Ground-state bootstrap of a soft mode with two components

On the whole of ℝ², with ħ = 1, H = ½(p_x² + p_y²) + V and
  V = 0.5(x² + y²) − 0.1(x² + y²)² + 0.1(x² + y²)³ + 0.5(x³ − 3xy²) + 2x.
Bound the ground energy E₀ on both sides.

Bounds, including derived ones, are rounded outwards (lower ones down, upper ones up). Widths, growth factors and percentages come from the printed numbers, and keep two significant digits.

Expanded, V = 0.1x⁶ + 0.3x⁴y² + 0.3x²y⁴ + 0.1y⁶ − 0.1x⁴ − 0.2x²y² − 0.1y⁴ + 0.5x³ − 1.5xy² + 0.5x² + 0.5y² + 2x. The ground state is invariant under y → −y. The partial derivatives of V are
  V_x = 0.6x⁵ + 1.2x³y² + 0.6xy⁴ − 0.4x³ − 0.4xy² + 1.5x² − 1.5y² + x + 2
  V_y = 0.6x⁴y + 1.2x²y³ + 0.6y⁵ − 0.4x²y − 0.4y³ − 3xy + y
Stationarity, ⟨[H, O]⟩ = 0, gives
  O = xp_x: ⟨p_x²⟩ = 0.6⟨x⁶⟩ + 1.2⟨x⁴y²⟩ + 0.6⟨x²y⁴⟩ − 0.4⟨x⁴⟩ − 0.4⟨x²y²⟩ + 1.5⟨x³⟩ − 1.5⟨xy²⟩ + ⟨x²⟩ + 2⟨x⟩
  O = yp_y: ⟨p_y²⟩ = 0.6⟨x⁴y²⟩ + 1.2⟨x²y⁴⟩ + 0.6⟨y⁶⟩ − 0.4⟨x²y²⟩ − 0.4⟨y⁴⟩ − 3⟨xy²⟩ + ⟨y²⟩
  O = p_x: 0.6⟨x⁵⟩ + 1.2⟨x³y²⟩ + 0.6⟨xy⁴⟩ − 0.4⟨x³⟩ − 0.4⟨xy²⟩ + 1.5⟨x²⟩ − 1.5⟨y²⟩ + ⟨x⟩ + 2 = 0
So E₀ = ⟨ε⟩, with ε = 0.4x⁶ + 1.2x⁴y² + 1.2x²y⁴ + 0.4y⁶ − 0.3x⁴ − 0.6x²y² − 0.3y⁴ + 1.25x³ − 3.75xy² + x² + y² + 3x.

Every state has ⟨O†O⟩ ≥ 0, and the ground state also has ⟨O†[H, O]⟩ ≥ 0, as O cannot lower its energy. For O = ∂_x + W, with a polynomial W, these are ⟨P⟩ ≥ 0 and ⟨N⟩ ≥ 0, where
  P = xV_x + W² − W_x, N = ½V_xx − 2WV_x + 0.5|∇W|², and likewise in the other variables.

From below:
  O = ∂_x + 1.4 + 0.47x + 0.05x² − 0.11y² + 0.39x³ + 0.44xy²: P₁ = 0.7521x⁶ + 1.5432x⁴y² + 0.7936x²y⁴ + 0.039x⁵ − 0.0418x³y² − 0.0968xy⁴ − 0.0309x⁴ + 0.0026x²y² + 0.0121y⁴ + 2.639x³ − 0.3714xy² + 0.1909x² − 0.748y² + 3.216x + 1.49
  O = ∂_y + 1.4y − 0.9xy − 0.01x²y + 0.07y³: P₂ = 0.6001x⁴y² + 1.1986x²y⁴ + 0.6049y⁶ + 0.018x³y² − 0.126xy⁴ + 0.382x²y² − 0.204y⁴ − 5.52xy² + 0.01x² + 2.75y² + 0.9x − 1.4
  ε − 0.488P₁ − 0.506P₂ + 0.026V_x = 0.0329752x⁶ + 0.1432678x⁴y² + 0.2062316x²y⁴ + 0.0939206y⁶ − 0.003432x⁵ + 0.0424904x³y² + 0.1265944xy⁴ − 0.2849208x⁴ − 0.7945608x²y² − 0.2026808y⁴ − 0.048232x³ − 0.7860368xy² + 0.9407808x² − 0.065476y² + 1.001192x + 0.03328
This equals −0.256 + Σ vᵀGv, where the positive pivots of G's Gaussian elimination show that it is a sum of squares:
  v = (xy², x³, y², x², x, 1), G = [0.2062316, 0.0716339, 0.1382972, −0.0295, −0.408, −0.234; 0.0716339, 0.0329752, 0.0507452, −0.001716, −0.155, −0.0912; 0.1382972, 0.0507452, 0.1053192, −0.0233304, −0.2910184, −0.165738; −0.0295, −0.001716, −0.0233304, 0.0250792, 0.067084, 0.033; −0.408, −0.155, −0.2910184, 0.067084, 0.8747808, 0.500596; −0.234, −0.0912, −0.165738, 0.033, 0.500596, 0.28928], pivots ≈ 0.21, 0.0081, 0.012, 0.0084, 0.0022, 9.5×10⁻⁴
  v = (y³, xy, y), G = [0.0939206, −0.075, −0.154; −0.075, 0.0681, 0.132; −0.154, 0.132, 0.266], pivots ≈ 0.094, 0.0082, 0.0036
Hence E₀ ≥ −0.256.

Give weight 1 to x and y and weight 3 to each momentum. Both conditions, for all O up to a total weight, and stationarity, for products of two such O, form a semidefinite program in the moments. Its least and greatest ⟨H⟩ bound E₀, and its duals are checked exactly. The width between the bounds is relative to the zero-point energy, E₀ − min V ≈ 2.76.

constraints | free moments | lower | upper | width | seconds
⟨V⟩ with position moments only | 15 | −2.9526 | none | — | 0.01
weight 3, without ⟨O†[H, O]⟩ ≥ 0 | 14 | −0.248 | none | — | 0.02
weight 3 (12 operators) | 19 | −0.248 | 0.93 | 0.43 | 0.03
weight 4 (21 operators) | 34 | −0.2002 | −0.183 | 0.0062 | 0.07
weight 5 (33 operators) | 52 | −0.197471 | −0.19658 | 3.2×10⁻⁴ | 0.2
weight 6 (51 operators) | 70 | −0.1973921 | −0.197363 | 1.1×10⁻⁵ | 0.7
weight 7 (75 operators) | 97 | −0.19738501 | −0.19738495 | 2.2×10⁻⁸ | 2

Trial states give E₀ ≤ −0.161 (Hartree product) and E₀ ≤ −0.19738500 (44 oscillator states a variable). The bootstrap's upper bound passes the first at weight 4.

With constraints left out at weight 5, each bound's distance from the opposite end of the best interval, [−0.19738501, −0.19738500], grows by the factor in brackets:

restriction | lower | upper
momenta appear in no product | −0.1997 (×27) | 0.38 (×720)
no O above weight 3 mixes variables | −0.2018 (×51) | −0.02 (×220)
⟨O†[H, O]⟩ ≥ 0 only to weight 4, stationarity kept | −0.19817 (×9.1) | −0.1945 (×3.6)
⟨O†O⟩ only to weight 4 | −0.19813 (×8.7) | −0.1883 (×11)
no O of weight 5 acts on y | −0.1995 (×25) | −0.184 (×17)

The same constraints bound other means. The further columns are uncertified.

mean of | certified at weight 5 | a loose optimum at weight 3, without ⟨O†[H, O]⟩ ≥ 0 | Hartree product state
x | [−1.1119, −1.1107] | −1.09 | −1.12
x² | [1.4830, 1.4847] | 1.43 | 1.49
y² | [0.20680, 0.20727] | 0.21 | 0.19
x²y² | [0.26577, 0.26618] | 0.27 | 0.29
x⁴ | [3.3166, 3.3200] | 3.31 | 3.31
p_x² | [1.1460, 1.1481] | 1.05 | 1.17

The covariance of x² and y² is in [−0.0420, −0.0405], so they are anticorrelated. O = y + 0.57xy + 0.12x²y + 0.01y³ has zero mean, ⟨O[H, O]⟩ ≤ 0.1796 and ⟨O²⟩ ≥ 0.0786, so E₁ − E₀ ≤ 2.285 (diagonalization gives 1.801). A Gaussian with variances 0.2 and 0.19, centred at (−1.1, 0), gives E₀ ≤ −0.091, above the best upper bound by 3.9% of the zero-point energy.